What the relaxed density matrices get wrong

Example 1: hydroxylamine with its N–H3 and N–H4 bonds stretched to 1.20 Å, in 6-31G

Hydroxylamine (H₃NO, SMILES NO), with its N–H3 and N–H4 bonds stretched from 1.02 to 1.20 Å. Its nuclei are fixed at these points, in Å:
N 0.676 0.158 0
O −0.726 −0.131 0
H3 1.12 −0.396 −0.967
H4 1.12 −0.396 0.967
H5 −1.16 0.732 0
We keep 14 electrons in 22 localized RHF/6-31G orbitals, and freeze 4 core electrons. Filled in Hartree–Fock: 1 = sp(N), 2 = σ(N–O), 3 = σ(N–H3), 4 = σ(N–H4), 5 = sp(O), 6 = pz(O), 7 = σ(O–H5). Empty: 8 = σ*(N–O), 9 = σ*(N–H3), 10 = σ*(N–H4), 11 = σ*(O–H5). Outer (empty, and beyond the valence shells): 12–15 = s, px, py, pz on N; 16–19 = s, px, py, pz on O; 20 = s on H3; 21 = s on H4; 22 = s on H5.

H is the Hamiltonian in these orbitals, defined by its integrals rounded to doubles, and E₀ is its lowest singlet energy, in this finite basis and not the continuum. Energies are in millihartree, measured from the Hartree–Fock energy, rounded to −130.87778 hartree. Hartree–Fock means the solution that our iterations reach, which need not be the lowest. Bounds are proved, rounding errors included, and other numbers are only computed. The bounds are rounded outwards, and the windows between them come from the printed numbers. A solve can stop short of its optimum, usually by under 0.1 millihartree, so two solves of the same program can differ slightly.

A lower bound L comes from a semidefinite program that writes H − L as a sum of squares, plus terms that vanish at this electron number and spin. The P, Q and G conditions supply the squares O†O in which O is a sum of terms a_p a_q (P), of terms a†_p a†_q (Q), or of terms a†_p a_q and a constant (G). The T2′ condition supplies (C + u)†(C + u) + (C + v)(C + v)†, whose three-body parts cancel. Here C is a sum of cubic terms a†_p a_q a_r, and u and v are sums of single annihilators. The T1 condition supplies C†C + CC† with C a sum of terms a_p a_q a_r. For a singlet, T1 and T2′ each split by the spin of C, into a doublet and a quartet part. The quartet part of T2′ has no u or v, so it is plain T2. The dual program minimizes the energy over one- and two-electron density matrices that give the vanishing terms a zero mean and no allowed square a negative one. No real state need have these relaxed density matrices. A square's mean is a quadratic form in its coefficients, so each condition says that this form's matrix has no negative eigenvalue. To write it, we normal-order the terms with respect to Hartree–Fock, and count distinct products of spin-orbital operators as orthonormal.

An upper bound comes from a trial state, for which we try two or more choices of orbitals and starting point, suggested by a rough solve with the whole T2′ doublet, and keep the most promising. Apart from the bound, we compute the state's second-order perturbation correction, from a random sample of its terms if there are too many to sum. After the rough solve, each solve starts near the trial state's density matrices or from an earlier solution, so a relaxed value that hardly affects the lower bound can stay too close to the trial state's.

A selected-CI trial state of about 1.8 million determinants in localized orbitals gives E₀ ≤ −271.9, and second-order perturbation theory would lower its energy by 0.55. In the tables of lower bounds, each row adds its own conditions to P, Q and G. T2′ there means its doublet part. Some rows restrict the index triples pqr of C, but not u and v. Occupied means filled in Hartree–Fock, and outer orbitals are the empty ones beyond the valence shells. Before the bound comes the lowest eigenvalue of the added matrix at the relaxed density matrices of P, Q and G, in thousandths. A negative eigenvalue is a violation, and any above −0.05 is shown as 0.
conditions | T2′ triples | lowest eigenvalue | E₀ ≥ | window
(a) P, Q and G alone | 0 | – | −332.3 | 60.4
(b) T2 quartet | – | −10.7 | −309.8 | 37.9
(c) T2′ with at least two indices occupied | 2548 | −22.0 | −301.4 | 29.5
(d) T2′ in full | 10648 | −29.2 | −274.3 | 2.4

To see how each relaxation gets below the truth, we compare its density matrices with the trial state's, which are themselves only approximate. Write H as its Hartree–Fock energy plus the Fock operator and the repulsion, both normal-ordered with respect to Hartree–Fock. The class (pq|rs) holds the repulsion's terms that move one electron from q to p and another from s to r, and their adjoints, where f is a filled spin orbital and e an empty one. These are their means.
part of H | trial state | (a) | (b) | (c) | (d)
Fock operator | 319.3 | 427.5 | 404.9 | 406.3 | 329.6
(fe|fe), double excitations | −535.0 | −658.8 | −613.6 | −591.6 | −541.3
(fe|ef), exchange between a hole and a particle | 114.6 | 149.5 | 136.2 | 139.8 | 116.2
(ff|ee), attraction between a hole and a particle | −329.6 | −757.7 | −630.2 | −525.8 | −341.4
(ff|ff), scattering of two holes | 86.5 | 276.5 | 214.8 | 160.9 | 89.3
(ee|ee), scattering of two particles | 88.3 | 261.1 | 205.0 | 157.5 | 91.2
(ff|fe), a hole making a particle–hole pair | −2.6 | −18.8 | −14.4 | −15.8 | −3.0
(ee|fe), a particle making a particle–hole pair | −13.5 | −11.6 | −12.5 | −32.6 | −14.7
total, before rounding | −271.9 | −332.3 | −309.8 | −301.3 | −274.3

The Fock operator charges for moving electrons. These are the changes in occupation from Hartree–Fock, in thousandths, for some of the orbitals.
orbital | trial state | (a) | (b) | (c) | (d)
1 sp(N) | −28 | −56 | −49 | −60 | −30
2 σ(N–O) | −51 | −58 | −56 | −56 | −52
3 σ(N–H3) | −45 | −55 | −54 | −54 | −46
5 sp(O) | −20 | −32 | −30 | −29 | −21
6 pz(O) | −22 | −39 | −39 | −40 | −23
7 σ(O–H5) | −27 | −33 | −32 | −30 | −28
8 σ*(N–O) | 53 | 72 | 72 | 78 | 55
9 σ*(N–H3) | 44 | 60 | 57 | 60 | 46
11 σ*(O–H5) | 25 | 35 | 35 | 34 | 26
12 outer s(N) | 5.7 | 8.1 | 7.4 | 7.5 | 5.9
13 outer px(N) | 4.2 | 7.6 | 6.8 | 6.7 | 4.5
16 outer s(O) | 6.7 | 9.6 | 8.4 | 8.3 | 6.9
17 outer px(O) | 5.1 | 7.7 | 6.9 | 6.9 | 5.3
20 outer s(H3) | 1.8 | 3.3 | 3.2 | 3.1 | 1.9

Next we sort the amplitudes ⟨a†_a↑ a†_b↓ a_j↓ a_i↑⟩ of the double excitations by their size in the trial state. The entries are the sums of their squares, in thousandths.
size (leaving out those under 0.0003) | number | trial state | (a) | (b) | (c) | (d)
over 0.03 | 7 | 48.5 | 66.1 | 57.4 | 57.0 | 49.0
0.01 to 0.03 | 116 | 34.3 | 52.7 | 46.4 | 44.0 | 35.2
0.003 to 0.01 | 446 | 13.0 | 42.3 | 26.0 | 20.8 | 13.6
0.001 to 0.003 | 1105 | 3.39 | 17.9 | 9.90 | 6.28 | 3.67
0.0003 to 0.001 | 2334 | 0.84 | 11 | 5.1 | 1.9 | 0.97

Last, in each class, some of the single means that P, Q and G get most wrong. Each is of a†_p↑ a†_r↓ a_s↓ a_q↑, normal-ordered and in thousandths, and comes after its coefficient (pq|rs) in H.

Double excitations:
p,q,r,s | (pq|rs) | trial state | (a) | (b) | (c) | (d)
1,8,1,8: sp(N), σ*(N–O), sp(N), σ*(N–O) | 44 | −32.2 | −51.4 | −49.1 | −45.4 | −33.4
1,9,1,10: sp(N), σ*(N–H3), sp(N), σ*(N–H4) | −15 | 8.4 | 23.9 | 14.9 | 13.9 | 8.7
1,10,2,9: sp(N), σ*(N–H4), σ(N–O), σ*(N–H3) | −9 | 4.7 | 24.0 | 12.3 | 7.4 | 5.1
1,9,4,8: sp(N), σ*(N–H3), σ(N–H4), σ*(N–O) | −12 | 8.1 | 31.8 | 18.9 | 14.4 | 8.7
3,8,4,8: σ(N–H3), σ*(N–O), σ(N–H4), σ*(N–O) | 9 | −3.0 | −23.2 | −10.0 | −8.2 | −3.2
4,10,4,10: σ(N–H4), σ*(N–H4), σ(N–H4), σ*(N–H4) | 176 | −114.3 | −133.3 | −122.6 | −123.0 | −114.9
5,8,5,11: sp(O), σ*(N–O), sp(O), σ*(O–H5) | 25 | −11.5 | −28.1 | −20.4 | −18.9 | −12.0

Exchange between a hole and a particle:
p,q,r,s | (pq|rs) | trial state | (a) | (b) | (c) | (d)
2,8,10,6: σ(N–O), σ*(N–O), σ*(N–H4), pz(O) | 19 | 1.7 | 3.6 | 2.6 | 2.6 | 1.7
6,8,8,6: pz(O), σ*(N–O), σ*(N–O), pz(O) | 25 | −0.4 | −1.6 | −0.5 | −0.4 | −0.4

Attraction between a hole and a particle:
p,q,r,s | (pq|rs) | trial state | (a) | (b) | (c) | (d)
1,1,8,8: sp(N), sp(N), σ*(N–O), σ*(N–O) | 536 | −3.1 | −14.3 | −11.5 | −8.8 | −3.4
3,3,8,8: σ(N–H3), σ(N–H3), σ*(N–O), σ*(N–O) | 468 | −1.8 | −10.4 | −7.7 | −4.7 | −1.8

Scattering of two holes:
p,q,r,s | (pq|rs) | trial state | (a) | (b) | (c) | (d)
1,1,1,1: sp(N), sp(N), sp(N), sp(N) | 783 | 6.3 | 13.9 | 11.3 | 10.3 | 6.5
1,1,6,6: sp(N), sp(N), pz(O), pz(O) | 306 | 0.3 | 10.7 | 7.6 | 8.9 | 0.4
4,4,4,4: σ(N–H4), σ(N–H4), σ(N–H4), σ(N–H4) | 691 | 15.2 | 22.4 | 18.5 | 18.4 | 15.3

Scattering of two particles:
p,q,r,s | (pq|rs) | trial state | (a) | (b) | (c) | (d)
8,8,8,8: σ*(N–O), σ*(N–O), σ*(N–O), σ*(N–O) | 700 | 16.5 | 25.9 | 23.5 | 22.6 | 17.0
8,8,10,10: σ*(N–O), σ*(N–O), σ*(N–H4), σ*(N–H4) | 442 | 2.0 | 11.3 | 8.1 | 5.0 | 2.1
8,8,11,11: σ*(N–O), σ*(N–O), σ*(O–H5), σ*(O–H5) | 437 | 1.5 | 8.6 | 6.5 | 4.2 | 1.6
10,10,10,10: σ*(N–H4), σ*(N–H4), σ*(N–H4), σ*(N–H4) | 630 | 16.0 | 24.3 | 19.7 | 20.1 | 16.3

A hole making a particle–hole pair:
p,q,r,s | (pq|rs) | trial state | (a) | (b) | (c) | (d)
1,8,2,1: sp(N), σ*(N–O), σ(N–O), sp(N) | 30 | −0.3 | −1.9 | −1.2 | −2.0 | −0.4
1,1,3,9: sp(N), sp(N), σ(N–H3), σ*(N–H3) | 150 | −0.5 | −1.8 | −1.3 | −2.1 | −0.6
2,8,6,6: σ(N–O), σ*(N–O), pz(O), pz(O) | −180 | 0.4 | 1.9 | 1.6 | 1.7 | 0.5
6,11,7,6: pz(O), σ*(O–H5), σ(O–H5), pz(O) | 31 | −0.2 | −1.4 | −1.0 | −1.1 | −0.2

A particle making a particle–hole pair:
p,q,r,s | (pq|rs) | trial state | (a) | (b) | (c) | (d)
1,9,8,10: sp(N), σ*(N–H3), σ*(N–O), σ*(N–H4) | −11 | 0.2 | 1.4 | 0.6 | 2.5 | 0.3
3,9,9,9: σ(N–H3), σ*(N–H3), σ*(N–H3), σ*(N–H3) | 7 | 1.3 | 2.5 | 2.2 | 3.2 | 1.4

With P, Q and G alone, 15 of the 24 errors here that have a nonzero coefficient lower the energy. Over whole classes, that relaxation's errors are 108.2 in the Fock operator, −123.8 in the double excitations, 34.9 in the exchange, −428.1 + 190.0 + 172.8 = −65.3 in the attraction and scattering together, and −16.2 + 1.9 = −14.3 in the last two classes.

Example 2: hydroxylamine with its N–H3 and N–H4 bonds stretched to 1.70 Å, in 6-31G

The definitions and methods carry over from above, with every symbol now referring to this example.

Hydroxylamine (H₃NO, SMILES NO), with its N–H3 and N–H4 bonds stretched from 1.02 to 1.70 Å. Its nuclei are fixed at these points, in Å:
N 0.655 0.184 0
O −0.747 −0.105 0
H3 1.285 −0.602 −1.37
H4 1.285 −0.602 1.37
H5 −1.181 0.758 0
We keep 14 electrons in 22 localized RHF/6-31G orbitals, and freeze 4 core electrons. Filled in Hartree–Fock: 1 = sp(N), 2 = σ(N–O), 3 = σ(N–H3), 4 = σ(N–H4), 5 = sp(O), 6 = pz(O), 7 = σ(O–H5). Empty: 8 = σ*(N–O), 9 = σ*(N–H3), 10 = σ*(N–H4), 11 = σ*(O–H5). Outer (empty, and beyond the valence shells): 12–15 = s, px, py, pz on N; 16–19 = s, px, py, pz on O; 20 = s on H3; 21 = s on H4; 22 = s on H5.

Energies are in millihartree, measured from the Hartree–Fock energy, rounded to −130.66543 hartree.

A selected-CI trial state of about 2 million determinants in natural orbitals gives E₀ ≤ −345.6, and second-order perturbation theory would lower its energy by 0.94.
conditions | T2′ triples | lowest eigenvalue | E₀ ≥ | window
(a) P, Q and G alone | 0 | – | −419.1 | 73.5
(b) T2 quartet | – | −20.2 | −394.6 | 49.0
(c) T2′ with at least two indices occupied | 2548 | −26.0 | −391.4 | 45.8
(d) T2′ in full | 10648 | −45.9 | −350.1 | 4.5

part of H | trial state | (a) | (b) | (c) | (d)
Fock operator | 470.5 | 613.3 | 590.0 | 603.2 | 492.7
(fe|fe), double excitations | −635.4 | −769.0 | −722.4 | −703.1 | −643.4
(fe|ef), exchange between a hole and a particle | 184.5 | 237.8 | 218.5 | 229.2 | 187.7
(ff|ee), attraction between a hole and a particle | −699.5 | −1247.0 | −1089.9 | −1035.4 | −727.2
(ff|ff), scattering of two holes | 190.4 | 425.6 | 347.1 | 314.1 | 196.0
(ee|ee), scattering of two particles | 198.9 | 411.6 | 345.0 | 317.6 | 205.0
(ff|fe), a hole making a particle–hole pair | −15.2 | −48.1 | −35.7 | −41.5 | −17.8
(ee|fe), a particle making a particle–hole pair | −40.0 | −43.3 | −47.2 | −75.3 | −43.1
total, before rounding | −345.7 | −419.0 | −394.6 | −391.3 | −350.2
A total can fall slightly below its proved lower bound, as the relaxed density matrices aren't fully converged.

These are the changes in occupation from Hartree–Fock, in thousandths, for some of the orbitals.
orbital | trial state | (a) | (b) | (c) | (d)
1 sp(N) | −57 | −98 | −84 | −96 | −61
2 σ(N–O) | −56 | −67 | −65 | −64 | −58
3 σ(N–H3) | −193 | −212 | −216 | −228 | −198
5 sp(O) | −25 | −43 | −40 | −39 | −27
6 pz(O) | −39 | −78 | −72 | −76 | −44
7 σ(O–H5) | −29 | −38 | −37 | −34 | −30
8 σ*(N–O) | 60 | 87 | 85 | 93 | 64
9 σ*(N–H3) | 216 | 258 | 254 | 268 | 225
11 σ*(O–H5) | 25 | 39 | 38 | 38 | 27
12 outer s(N) | 9 | 13 | 12 | 12 | 9
13 outer px(N) | 4.9 | 8.8 | 7.7 | 8.0 | 5.3
16 outer s(O) | 6.6 | 9.9 | 8.8 | 8.6 | 6.9
17 outer px(O) | 5.3 | 8.3 | 7.5 | 7.6 | 5.6
20 outer s(H3) | 1.5 | 2.4 | 2.4 | 2.4 | 1.7

Next we sort the amplitudes ⟨a†_a↑ a†_b↓ a_j↓ a_i↑⟩ of the double excitations by their size in the trial state.
size (leaving out those under 0.0003) | number | trial state | (a) | (b) | (c) | (d)
over 0.03 | 20 | 174 | 199 | 186 | 186 | 175
0.01 to 0.03 | 129 | 34.6 | 63.3 | 51.9 | 48.4 | 36.3
0.003 to 0.01 | 501 | 15.2 | 44.1 | 31.1 | 26.6 | 16.4
0.001 to 0.003 | 1225 | 3.82 | 19.2 | 12.1 | 7.73 | 4.19
0.0003 to 0.001 | 2386 | 0.85 | 10 | 5.2 | 2.5 | 0.97

Last, in each class, some of the single means that P, Q and G get most wrong.

Double excitations:
p,q,r,s | (pq|rs) | trial state | (a) | (b) | (c) | (d)
2,9,3,8: σ(N–O), σ*(N–H3), σ(N–H3), σ*(N–O) | 12 | −17.5 | −35.6 | −28.0 | −26.8 | −18.3
4,9,3,10: σ(N–H4), σ*(N–H3), σ(N–H3), σ*(N–H4) | 9 | −42.2 | −60.5 | −57.4 | −52.9 | −45.2
5,8,5,11: sp(O), σ*(N–O), sp(O), σ*(O–H5) | 25 | −11.2 | −28.5 | −20.5 | −19.4 | −11.9
7,11,7,11: σ(O–H5), σ*(O–H5), σ(O–H5), σ*(O–H5) | 178 | −74.9 | −90.8 | −83.4 | −82.8 | −75.5
8,1,8,1: σ*(N–O), sp(N), σ*(N–O), sp(N) | 58 | −36.4 | −66.9 | −54.9 | −50.2 | −38.2
9,1,9,1: σ*(N–H3), sp(N), σ*(N–H3), sp(N) | 46 | −31.5 | −44.6 | −41.5 | −41.4 | −32.4
10,1,10,1: σ*(N–H4), sp(N), σ*(N–H4), sp(N) | 46 | −31.6 | −44.6 | −41.6 | −41.4 | −32.4

Exchange between a hole and a particle:
p,q,r,s | (pq|rs) | trial state | (a) | (b) | (c) | (d)
8,2,3,9: σ*(N–O), σ(N–O), σ(N–H3), σ*(N–H3) | 60 | 3.9 | 1.1 | 2.6 | 2.7 | 3.5
8,2,6,10: σ*(N–O), σ(N–O), pz(O), σ*(N–H4) | 34 | 3.5 | 7.0 | 5.5 | 5.8 | 3.6
10,6,6,10: σ*(N–H4), pz(O), pz(O), σ*(N–H4) | 13 | 2.0 | 5.8 | 5.3 | 4.9 | 2.8

Attraction between a hole and a particle:
p,q,r,s | (pq|rs) | trial state | (a) | (b) | (c) | (d)
3,3,10,10: σ(N–H3), σ(N–H3), σ*(N–H4), σ*(N–H4) | 357 | −12.9 | −27.4 | −19.3 | −22.3 | −12.5
4,4,10,10: σ(N–H4), σ(N–H4), σ*(N–H4), σ*(N–H4) | 522 | −84.6 | −97.0 | −95.2 | −96.9 | −86.6

Scattering of two holes:
p,q,r,s | (pq|rs) | trial state | (a) | (b) | (c) | (d)
1,1,1,1: sp(N), sp(N), sp(N), sp(N) | 795 | 7.7 | 20.1 | 15.4 | 14.9 | 8.0
3,3,4,4: σ(N–H3), σ(N–H3), σ(N–H4), σ(N–H4) | 374 | 13.7 | 25.2 | 20.4 | 23.2 | 14.1
6,6,1,1: pz(O), pz(O), sp(N), sp(N) | 305 | 1.2 | 14.3 | 10.1 | 8.7 | 1.8

Scattering of two particles:
p,q,r,s | (pq|rs) | trial state | (a) | (b) | (c) | (d)
8,8,8,8: σ*(N–O), σ*(N–O), σ*(N–O), σ*(N–O) | 697 | 16.9 | 29.0 | 24.1 | 23.5 | 17.7
8,8,10,10: σ*(N–O), σ*(N–O), σ*(N–H4), σ*(N–H4) | 412 | 5.6 | 16.1 | 13.6 | 11.9 | 6.1
10,10,9,9: σ*(N–H4), σ*(N–H4), σ*(N–H3), σ*(N–H3) | 345 | 16.2 | 33.8 | 27.0 | 27.5 | 16.9
10,10,10,10: σ*(N–H4), σ*(N–H4), σ*(N–H4), σ*(N–H4) | 548 | 89.8 | 104.3 | 97.4 | 101.3 | 90.5

A hole making a particle–hole pair:
p,q,r,s | (pq|rs) | trial state | (a) | (b) | (c) | (d)
3,6,6,9: σ(N–H3), pz(O), pz(O), σ*(N–H3) | 0 | −1.3 | 3.0 | 1.7 | 3.3 | −0.8
4,9,3,1: σ(N–H4), σ*(N–H3), σ(N–H3), sp(N) | 9 | 2.0 | 7.2 | 4.4 | 7.2 | 2.3
6,6,2,8: pz(O), pz(O), σ(N–O), σ*(N–O) | −174 | 2.2 | 6.1 | 5.2 | 6.0 | 2.6
10,3,1,4: σ*(N–H4), σ(N–H3), sp(N), σ(N–H4) | 9 | 2.1 | 7.2 | 4.4 | 7.3 | 2.3

A particle making a particle–hole pair:
p,q,r,s | (pq|rs) | trial state | (a) | (b) | (c) | (d)
3,9,9,9: σ(N–H3), σ*(N–H3), σ*(N–H3), σ*(N–H3) | 5 | 11.8 | 16.6 | 15.6 | 17.9 | 12.4
10,9,4,9: σ*(N–H4), σ*(N–H3), σ(N–H4), σ*(N–H3) | 12 | −0.8 | −5.2 | −2.5 | −4.2 | −0.9
10,4,10,10: σ*(N–H4), σ(N–H4), σ*(N–H4), σ*(N–H4) | 5 | 11.9 | 16.6 | 15.6 | 17.9 | 12.4
10,9,10,3: σ*(N–H4), σ*(N–H3), σ*(N–H4), σ(N–H3) | 12 | −0.8 | −5.2 | −2.5 | −4.2 | −0.9

With P, Q and G alone, 13 of the 26 errors here that have a nonzero coefficient lower the energy. Over whole classes, that relaxation's errors are 142.8 in the Fock operator, −133.6 in the double excitations, 53.3 in the exchange, −547.5 + 235.2 + 212.7 = −99.6 in the attraction and scattering together, and −32.9 − 3.3 = −36.2 in the last two classes.

Example 3: nitrosamine with its H4–N1–N2–O dihedral at 60°, in 3-21G

The definitions and methods carry over from above, with every symbol now referring to this example.

Nitrosamine (H₂N₂O, SMILES NN=O, with its heavy atoms numbered from the left), turned about its N1–N2 bond so that the dihedral H4–N1–N2–O is 60° (from 0°). Its nuclei are fixed at these points, in Å:
N1 0.08 0.159 −1.006
N2 0.181 −0.449 0.146
O −0.237 0.157 1.117
H4 0.532 1.058 −1.191
H5 −0.465 −0.287 −1.725
We keep 18 electrons in 28 localized RHF/3-21G orbitals, and freeze 6 core electrons. Filled in Hartree–Fock: 1 = p(N1), 2 = σ(N1–N2), 3 = σ(N1–H4), 4 = σ(N1–H5), 5 = sp(N2), 6 = σ(N2–O), 7 = π(N2–O), 8 = s(O), 9 = p(O). Empty: 10 = σ*(N1–N2), 11 = σ*(N1–H4), 12 = σ*(N1–H5), 13 = σ*(N2–O), 14 = π*(N2–O). Outer (empty, and beyond the valence shells): 15–18 = s, px, py, pz on N1; 19–22 = s, px, py, pz on N2; 23–26 = s, px, py, pz on O; 27 = s on H4; 28 = s on H5.

Energies are in millihartree, measured from the Hartree–Fock energy, rounded to −183.72652 hartree.

A selected-CI trial state of about 1.9 million determinants in localized orbitals gives E₀ ≤ −363.4, and second-order perturbation theory would lower its energy by 5.2.
conditions | T2′ triples | lowest eigenvalue | E₀ ≥ | window
(a) P, Q and G alone | 0 | – | −471.3 | 107.9
(b) T1 | – | −10.1 | −444.4 | 81.0
(c) T2 quartet | – | −10.4 | −436.4 | 73.0
(d) T2′ with at least two indices occupied | 5346 | −26.9 | −423.3 | 59.9
(e) T2′ with no outer index | 2744 | −25.0 | −444.7 | 81.3
(f) T2′ in full | 21952 | −34.5 | −371.4 | 8.0

part of H | trial state | (a) | (b) | (c) | (d) | (e) | (f)
Fock operator | 407.3 | 631.4 | 587.4 | 587.3 | 598.7 | 573.8 | 443.1
(fe|fe), double excitations | −698.4 | −898.2 | −854.1 | −837.2 | −798.0 | −859.8 | −719.7
(fe|ef), exchange between a hole and a particle | 152.5 | 219.4 | 202.1 | 197.7 | 204.2 | 202.9 | 160.3
(ff|ee), attraction between a hole and a particle | −406.3 | −1161.3 | −984.2 | −979.4 | −829.5 | −866.8 | −454.8
(ff|ff), scattering of two holes | 106.0 | 415.9 | 346.2 | 331.5 | 254.1 | 286.0 | 119.3
(ee|ee), scattering of two particles | 112.9 | 413.2 | 337.2 | 338.8 | 262.7 | 292.0 | 127.0
(ff|fe), a hole making a particle–hole pair | −6.3 | −37.0 | −31.9 | −23.7 | −33.2 | −22.3 | −9.9
(ee|fe), a particle making a particle–hole pair | −31.2 | −54.6 | −47.0 | −51.5 | −82.4 | −50.5 | −36.7
total, before rounding | −363.5 | −471.2 | −444.3 | −436.5 | −423.3 | −444.6 | −371.4
A total can fall slightly below its proved lower bound, as the relaxed density matrices aren't fully converged.

These are the changes in occupation from Hartree–Fock, in thousandths, for some of the orbitals.
orbital | trial state | (a) | (b) | (c) | (d) | (e) | (f)
1 p(N1) | −34 | −93 | −77 | −81 | −96 | −74 | −43
2 σ(N1–N2) | −28 | −40 | −38 | −38 | −37 | −35 | −30
3 σ(N1–H4) | −25 | −35 | −33 | −34 | −30 | −31 | −27
4 σ(N1–H5) | −24 | −34 | −32 | −33 | −28 | −30 | −26
5 sp(N2) | −29 | −85 | −69 | −67 | −84 | −64 | −35
6 σ(N2–O) | −29 | −35 | −35 | −35 | −33 | −33 | −30
7 π(N2–O) | −96 | −109 | −112 | −110 | −110 | −104 | −99
8 s(O) | −14 | −21 | −20 | −21 | −19 | −19 | −15
9 p(O) | −22 | −72 | −64 | −60 | −77 | −59 | −27
10 σ*(N1–N2) | 35 | 54 | 52 | 52 | 58 | 49 | 39
11 σ*(N1–H4) | 23 | 46 | 42 | 42 | 43 | 34 | 26
12 σ*(N1–H5) | 21 | 40 | 37 | 37 | 37 | 30 | 23
13 σ*(N2–O) | 36 | 49 | 48 | 48 | 51 | 45 | 38
14 π*(N2–O) | 116 | 228 | 199 | 201 | 225 | 179 | 132
15 outer s(N1) | 2.0 | 3.3 | 3.3 | 3.0 | 3.2 | 3.5 | 2.2
16 outer px(N1) | 9 | 12 | 11 | 11 | 11 | 12 | 9
23 outer s(O) | 5.0 | 6.9 | 6.4 | 6.4 | 6.4 | 6.9 | 5.2
24 outer px(O) | 5.4 | 8.5 | 7.4 | 7.7 | 7.8 | 8.2 | 5.8
27 outer s(H4) | 2.2 | 5.3 | 5.5 | 4.7 | 4.7 | 5.4 | 2.6

Next we sort the amplitudes ⟨a†_a↑ a†_b↓ a_j↓ a_i↑⟩ of the double excitations by their size in the trial state.
size (leaving out those under 0.0003) | number | trial state | (a) | (b) | (c) | (d) | (e) | (f)
over 0.03 | 9 | 55.4 | 73.2 | 68.0 | 67.2 | 67.8 | 64.9 | 56.0
0.01 to 0.03 | 132 | 31.8 | 64.6 | 54.3 | 52.3 | 49.3 | 49.7 | 34.6
0.003 to 0.01 | 702 | 18.9 | 56.9 | 43.4 | 39.5 | 32.2 | 39.9 | 21.1
0.001 to 0.003 | 2217 | 6.50 | 32.1 | 23.1 | 20.1 | 14.7 | 22.5 | 8.01
0.0003 to 0.001 | 5112 | 1.70 | 16.2 | 10.4 | 9.41 | 4.62 | 12.3 | 2.31

Last, in each class, some of the single means that P, Q and G get most wrong.

Double excitations:
p,q,r,s | (pq|rs) | trial state | (a) | (b) | (c) | (d) | (e) | (f)
1,14,1,14: p(N1), π*(N2–O), p(N1), π*(N2–O) | 32 | −32.7 | −53.7 | −50.1 | −51.1 | −63.8 | −57.0 | −36.6
5,10,5,13: sp(N2), σ*(N1–N2), sp(N2), σ*(N2–O) | 28 | −15.4 | −36.5 | −28.2 | −27.4 | −21.6 | −20.6 | −16.2
5,14,5,14: sp(N2), π*(N2–O), sp(N2), π*(N2–O) | 58 | −50.9 | −73.3 | −65.5 | −70.1 | −76.9 | −70.6 | −54.6
5,14,9,14: sp(N2), π*(N2–O), p(O), π*(N2–O) | 3 | −22.1 | −49.7 | −41.5 | −38.5 | −50.2 | −37.8 | −27.7
9,13,9,13: p(O), σ*(N2–O), p(O), σ*(N2–O) | 32 | −15.8 | −37.4 | −29.3 | −32.1 | −21.3 | −20.9 | −17.2

Exchange between a hole and a particle:
p,q,r,s | (pq|rs) | trial state | (a) | (b) | (c) | (d) | (e) | (f)
1,14,14,1: p(N1), π*(N2–O), π*(N2–O), p(N1) | 32 | 4.7 | 17.8 | 11.3 | 12.3 | 14.9 | 12.1 | 7.3
7,14,10,9: π(N2–O), π*(N2–O), σ*(N1–N2), p(O) | −41 | −6.1 | −10.1 | −8.8 | −8.2 | −8.0 | −7.9 | −6.5
7,14,13,8: π(N2–O), π*(N2–O), σ*(N2–O), s(O) | −29 | −5.2 | −8.8 | −7.2 | −7.3 | −6.9 | −6.7 | −5.3
9,10,10,9: p(O), σ*(N1–N2), σ*(N1–N2), p(O) | 17 | 2.5 | 5.5 | 4.3 | 4.5 | 4.6 | 4.4 | 3.0

Attraction between a hole and a particle:
p,q,r,s | (pq|rs) | trial state | (a) | (b) | (c) | (d) | (e) | (f)
1,1,14,14: p(N1), p(N1), π*(N2–O), π*(N2–O) | 344 | −3.6 | −15.9 | −16.1 | −17.6 | −16.7 | −12.2 | −4.6
5,5,14,14: sp(N2), sp(N2), π*(N2–O), π*(N2–O) | 546 | −5.6 | −25.3 | −21.5 | −21.1 | −22.5 | −17.9 | −7.9
7,7,14,14: π(N2–O), π(N2–O), π*(N2–O), π*(N2–O) | 554 | −33.1 | −43.0 | −43.2 | −44.5 | −40.5 | −39.2 | −34.7
9,9,14,14: p(O), p(O), π*(N2–O), π*(N2–O) | 511 | −3.0 | −16.6 | −17.9 | −14.1 | −15.5 | −10.7 | −4.3

Scattering of two holes:
p,q,r,s | (pq|rs) | trial state | (a) | (b) | (c) | (d) | (e) | (f)
1,1,5,5: p(N1), p(N1), sp(N2), sp(N2) | 330 | 0.8 | 12.8 | 8.9 | 11.1 | 11.6 | 9.0 | 1.7
1,1,9,9: p(N1), p(N1), p(O), p(O) | 258 | 0.6 | 12.4 | 9.8 | 9.9 | 11.0 | 7.8 | 1.3

Scattering of two particles:
p,q,r,s | (pq|rs) | trial state | (a) | (b) | (c) | (d) | (e) | (f)
11,11,14,14: σ*(N1–H4), σ*(N1–H4), π*(N2–O), π*(N2–O) | 277 | 1.4 | 14.1 | 12.2 | 11.6 | 10.5 | 5.9 | 2.2
12,12,14,14: σ*(N1–H5), σ*(N1–H5), π*(N2–O), π*(N2–O) | 273 | 1.2 | 12.7 | 11.1 | 10.4 | 9.4 | 5.4 | 1.9
14,14,14,14: π*(N2–O), π*(N2–O), π*(N2–O), π*(N2–O) | 589 | 39.6 | 63.6 | 67.7 | 67.6 | 64.7 | 57.4 | 43.0

A hole making a particle–hole pair:
p,q,r,s | (pq|rs) | trial state | (a) | (b) | (c) | (d) | (e) | (f)
1,1,1,14: p(N1), p(N1), p(N1), π*(N2–O) | −75 | 1.9 | 9.4 | 6.1 | 6.6 | 10.5 | 7.5 | 3.3
1,5,14,5: p(N1), sp(N2), π*(N2–O), sp(N2) | 11 | 2.1 | 6.7 | 5.0 | 5.3 | 6.5 | 5.2 | 2.8
1,7,14,7: p(N1), π(N2–O), π*(N2–O), π(N2–O) | 37 | 6.4 | 11.3 | 11.0 | 10.0 | 11.2 | 10.7 | 7.5
7,14,9,9: π(N2–O), π*(N2–O), p(O), p(O) | −171 | 0.7 | 5.1 | 3.4 | 4.2 | 5.2 | 3.8 | 1.3

A particle making a particle–hole pair:
p,q,r,s | (pq|rs) | trial state | (a) | (b) | (c) | (d) | (e) | (f)
1,14,14,14: p(N1), π*(N2–O), π*(N2–O), π*(N2–O) | 51 | −0.6 | −7.7 | −4.6 | −4.4 | −7.9 | −4.5 | −1.9
5,11,14,14: sp(N2), σ*(N1–H4), π*(N2–O), π*(N2–O) | 22 | −1.0 | −4.8 | −3.8 | −3.7 | −2.8 | −2.2 | −1.4
5,14,14,10: sp(N2), π*(N2–O), π*(N2–O), σ*(N1–N2) | −17 | 0.2 | 3.6 | 1.6 | 1.2 | 2.7 | 0.4 | 0.3
5,14,14,13: sp(N2), π*(N2–O), π*(N2–O), σ*(N2–O) | 19 | −0.3 | −5.3 | −2.4 | −1.9 | −4.3 | −1.0 | −0.5

With P, Q and G alone, 15 of the 26 errors here that have a nonzero coefficient lower the energy. Over whole classes, that relaxation's errors are 224.1 in the Fock operator, −199.8 in the double excitations, 66.9 in the exchange, −755.0 + 309.9 + 300.3 = −144.8 in the attraction and scattering together, and −30.7 − 23.4 = −54.1 in the last two classes.